The one-dimensional exponential model of [Li–H]⁺

Three electrons on a continuous line repel by w(r) = exp(−r/3), in atomic units. Fixed nuclei of charges 3 and 1 at x = −2.5 and 2.5 attract each with v(x) = −3 exp(−|x + 2.5|/3) − exp(−|x − 2.5|/3). E is the lowest doublet. Nuclear repulsion is not included.

Bounds, including those on v and orbital energies, are rounded outwards (lower ones down, upper ones up). Gaps come from the printed numbers.

Cutting the line at ±12 with Neumann conditions can only lower E, and v ≥ −0.135 outside. With one, two or three electrons out there, their repulsion dropped and the rest bounded as below, the energy is at least −4.186 − 0.135 = −4.321, −2.467 − 2 × 0.135 = −2.737 or −3 × 0.135 = −0.405. So a lower bound for |x| < 12 holds on the whole line, up to −4.321.

At the nuclei, v(−2.5) = −3 − exp(−5/3) = −3.189 and v(2.5) = −3 exp(−5/3) − 1 = −1.567. Inside the cuts, orbitals 1 to 6 have energies of at least −2.467, −1.694, −1.359, −1.104, −0.802, −0.564. Dropping w gives E ≥ −2 × 2.467 − 1.694 = −6.628.

A preliminary trial state gives E ≤ −5.04. Bazley's inequality w ≥ P[P(w + c)⁻¹P]⁻¹P − c holds for any projection P and shift c > 0. If P keeps the orbital products with energy under the cutoff −5.04 + 3c, all others stay at or above −5.04, and a finite matrix gives the bound. Projected singly, the pairs in the orbitals (1,1,2), even or odd under exchange, would trade means for harmonic means:
pair | number | ⟨w⟩ | 1/⟨1/(w + 0.2)⟩ − 0.2
(1,1) even | 1 | 0.765 | 0.736
(1,2) odd | 1.5 | 0.592 − 0.072 ≈ 0.520 | 0.485
(1,2) even | 0.5 | 0.592 + 0.072 ≈ 0.664 | 0.607
First order is about −6.628 + 0.765 + 1.5 × 0.520 + 0.5 × 0.664 ≈ −4.751. The cutoff −4.44 keeps 31 doublets and gives −5.051. The best trial state's main configurations in the first eight orbitals have these uncertified weights.
orbitals | energy | in that matrix's lowest state | in the best trial state
(1,1,3) | −2 × 2.467 − 1.359 = −6.293 | 0.4871 | 0.4850
(1,1,2) | −2 × 2.467 − 1.694 = −6.628 | 0.2682 | 0.2679
(1,1,4) | −2 × 2.467 − 1.104 = −6.038 | 0.2017 | 0.2022
(1,1,5) | −2 × 2.467 − 0.802 = −5.736 | 0.0192 | 0.0187
(1,2,3) | −2.467 − 1.694 − 1.359 = −5.520 | 0.0131 | 0.0129
(1,3,4) | −2.467 − 1.359 − 1.104 = −4.930 | 0.0031 | 0.0037
(1,1,6) | −2 × 2.467 − 0.564 = −5.498 | 0.0023 | 0.0022
all others | – | 0.0053 | 0.0074

Rayleigh–Ritz with walls at ±12 gives upper bounds, and gaps are relative to w's effect, 1.58.
c | cutoff | Neumann states | lower | upper | gap | time
0.2 | −4.44 | 31 | −5.0509 | −5.0408 | 0.64% | 60 ms
0.5 | −3.54 | 97 | −5.0462 | −5.0431 | 0.20% | 80 ms
1 | −2.04 | 378 | −5.0447 | −5.0436 | 0.070% | 0.19 s
1.5 | −0.54 | 1000 | −5.04429 | −5.04378 | 0.032% | 0.76 s
So −5.04429 ≤ E ≤ −5.04378. Removing electrons in turn (the least spin is lowest, by Lieb–Mattis) leaves [Li–H]²⁺ in [−4.18535, −4.18532], costing 0.85843 to 0.85897, then [Li–H]³⁺ in [−2.46676, −2.46675], costing 1.71856 to 1.71860.

Moving the two nuclei gives:
distance | nuclear repulsion | that plus E
4 | 3w(4) = 0.7908 | [−4.4767, −4.4755]
4.5 | 3w(4.5) = 0.6694 | [−4.4798, −4.4787]
5 | 3w(5) = 0.566627 | [−4.47767, −4.47715]
5.5 | 3w(5.5) = 0.4796 | [−4.4740, −4.4728]
6.5 | 3w(6.5) = 0.3437 | [−4.4647, −4.4635]
So along this path the total has a local minimum between 4 and 5.